Which solvable potential comes closest to the Cornell potential for bottom–charm mesons?

In the continuum in three dimensions, H = −0.4∇² + V(r), in GeV and GeV⁻¹, for a reduced mass of 1.25, with V(r) = −0.25/r + 0.2r. With n radial nodes, bound the levels (n = 2, ℓ = 1), (n = 0, ℓ = 4), (n = 0, ℓ = 6) and (n = 2, ℓ = 3) by pointwise comparison with solvable potentials. Errors, in brackets, are relative to the kinetic energy.

Bounds are rounded outwards (lower ones down, upper ones up). Errors and the gap come from the printed numbers.

Let U be V plus the centrifugal term. If U − W ≥ c everywhere, min–max puts each level above c plus W's level, and U − W ≤ c puts it below. Each c is proved in interval arithmetic, for rounded parameters. Only some of the forms tried are listed. On each side the last is the best, leaving aside any that barely improves on a simpler one. Errors are measured from the middle of the node count's interval.

For n = 2, ℓ = 1, U = −0.25/r + 0.2r + 0.8/r², and a validated node count gives 1.4930 < E < 1.4931, with a kinetic energy near 0.546.
- The Coulomb form, W = 0.4[s(s − 1)/r² − b/r], has the level 0.4[−b²/(2n + 2s)²]. With s = 2 and b = 8.22: W = 0.8/r² − 3.288/r and U − W ≥ 1.5589, tightest at r ≈ 3.9. Adding 0.4[−(8.22/8)²] ≈ −0.4223 gives E ≥ 1.136 (65%).
- The Pöschl–Teller form, W = 0.4[α²s(s − 1)/sinh²(αr) − α²b(b + 1) sech²(αr)], has the level 0.4[−α²(b − s − 2n)²] if b > s + 2n. With α = 0.14, s = 1.73 and b = 15.9: W = 0.009901136/sinh²(0.14r) − 2.1066864 sech²(0.14r) and U − W ≥ 2.2824, tightest at r ≈ 1.4 and 6.5. Adding 0.4[−(0.14·10.17)²] ≈ −0.8109 gives E ≥ 1.471 (4.0%).
- From below, the search found no gain from moving s away from 2 in the Coulomb form.
- The oscillator form, W = 0.4[s(s − 1)/r² + b²r²], has the level 0.4[b(4n + 2s + 1)]. With s = 2 and b = 0.22: W = 0.8/r² + 0.01936r² and U − W ≤ 0.4692, tightest at r ≈ 5.4. Adding 0.4[0.22·13] ≈ 1.1440 gives E ≤ 1.614 (22%).
- The trigonometric Rosen–Morse form, W = 0.4[s(s − 1)α²/sin²(αr) − bα cot(αr)], has the level 0.4[−b²/(2n + 2s)² + α²(n + s)²] inside a wall at π/α. With α = 0.27, s = 2.86 and b = 5.99: W = 0.155119536/sin²(0.27r) − 0.64692 cot(0.27r) and U − W ≤ 1, tightest at r ≈ 1.4 and 6.6. Adding 0.4[1.3122² − (5.99/9.72)²] ≈ 0.5368 gives E ≤ 1.537 (8.0%).
- From above, the search found no gain from moving s away from 2 in the oscillator form.
The gap is 12%. This is how far the two best curves lie from U:
r | 0.91 | 1.9 | 5.8 | 7.2 | 8.4
probability inside r | 2% | 15% | 49% | 86% | 98%
Pöschl–Teller, below | 0.0571 | 0.0153 | 0.0052 | 0.0053 | 0.0433
trigonometric Rosen–Morse, above | 0.1688 | 0.0255 | 0.0113 | 0.0115 | 0.1442

For n = 0, ℓ = 4, U = −0.25/r + 0.2r + 8/r², and a validated node count gives 1.40519 < E < 1.40520, with a kinetic energy near 0.505.
- Coulomb, with s = 5 and b = 10.9: W = 8/r² − 4.36/r and U − W ≥ 1.8132, tightest at r ≈ 4.5. Adding 0.4[−(10.9/10)²] ≈ −0.47524 gives E ≥ 1.337 (14%).
- Pöschl–Teller, with α = 0.11, s = 4.63 and b = 21.3: W = 0.081345396/sinh²(0.11r) − 2.2989516 sech²(0.11r) and U − W ≥ 2.7484, tightest at r ≈ 3.5. Adding 0.4[−(0.11·16.67)²] ≈ −1.34498 gives E ≥ 1.4034 (0.36%).
- Oscillator, with s = 5 and b = 0.232: W = 8/r² + 0.0215296r² and U − W ≤ 0.4121, tightest at r ≈ 4.9. Adding 0.4[0.232·11] ≈ 1.0208 gives E ≤ 1.433 (5.5%).
- Trigonometric Rosen–Morse, with α = 0.21, s = 6.24 and b = 11.3: W = 0.576785664/sin²(0.21r) − 0.9492 cot(0.21r) and U − W ≤ 1.04924, tightest at r ≈ 3.5 and 5.9. Adding 0.4[1.3104² − (11.3/12.48)²] ≈ 0.35892 gives E ≤ 1.4082 (0.60%).

For n = 0, ℓ = 6, U = −0.25/r + 0.2r + 16.8/r², and a validated node count gives 1.75958 < E < 1.75959, with a kinetic energy near 0.616.
- Coulomb, with s = 7 and b = 17.2: W = 16.8/r² − 6.88/r and U − W ≥ 2.303, tightest at r ≈ 5.7. Adding 0.4[−(17.2/14)²] ≈ −0.6038 gives E ≥ 1.699 (9.8%).
- Pöschl–Teller, with α = 0.09, s = 6.55 and b = 28.7: W = 0.1177821/sinh²(0.09r) − 2.7617436 sech²(0.09r) and U − W ≥ 3.34801, tightest at r ≈ 4.6. Adding 0.4[−(0.09·22.15)²] ≈ −1.58962 gives E ≥ 1.7583 (0.21%).
- Oscillator, with s = 7 and b = 0.206: W = 16.8/r² + 0.0169744r² and U − W ≤ 0.5475, tightest at r ≈ 6.1. Adding 0.4[0.206·15] ≈ 1.2360 gives E ≤ 1.784 (4.0%).
- Trigonometric Rosen–Morse, with α = 0.17, s = 8.68 and b = 17.1: W = 0.770617344/sin²(0.17r) − 1.1628 cot(0.17r) and U − W ≤ 1.27856, tightest at r ≈ 4.6 and 6.9. Adding 0.4[1.4756² − (17.1/17.36)²] ≈ 0.48285 gives E ≤ 1.7615 (0.31%).

For n = 2, ℓ = 3, U = −0.25/r + 0.2r + 4.8/r², and a validated node count gives 1.8400 < E < 1.8401, with a kinetic energy near 0.648.
- Coulomb, with s = 4 and b = 13.9: W = 4.8/r² − 5.56/r and U − W ≥ 2.061, tightest at r ≈ 5.1. Adding 0.4[−(13.9/12)²] ≈ −0.5367 gives E ≥ 1.524 (49%).
- Pöschl–Teller, with α = 0.1, s = 3.62 and b = 25.4: W = 0.0379376/sinh²(0.1r) − 2.68224 sech²(0.1r) and U − W ≥ 3.0937, tightest at r ≈ 2.7. Adding 0.4[−(0.1·17.78)²] ≈ −1.2645 gives E ≥ 1.829 (1.7%).
- Oscillator, with s = 4 and b = 0.198: W = 4.8/r² + 0.0156816r² and U − W ≤ 0.5991, tightest at r ≈ 6.6. Adding 0.4[0.198·17] ≈ 1.3464 gives E ≤ 1.946 (16%).
- Trigonometric Rosen–Morse, with α = 0.2, s = 5.36 and b = 11.6: W = 0.3739136/sin²(0.2r) − 0.928 cot(0.2r) and U − W ≤ 1.243, tightest at r ≈ 7.8. Adding 0.4[1.472² − (11.6/14.72)²] ≈ 0.6183 gives E ≤ 1.862 (3.4%).

By these comparisons, the step from (n = 0, ℓ = 4) up to (n = 2, ℓ = 1) is between 0.062 and 0.134, which proves their order.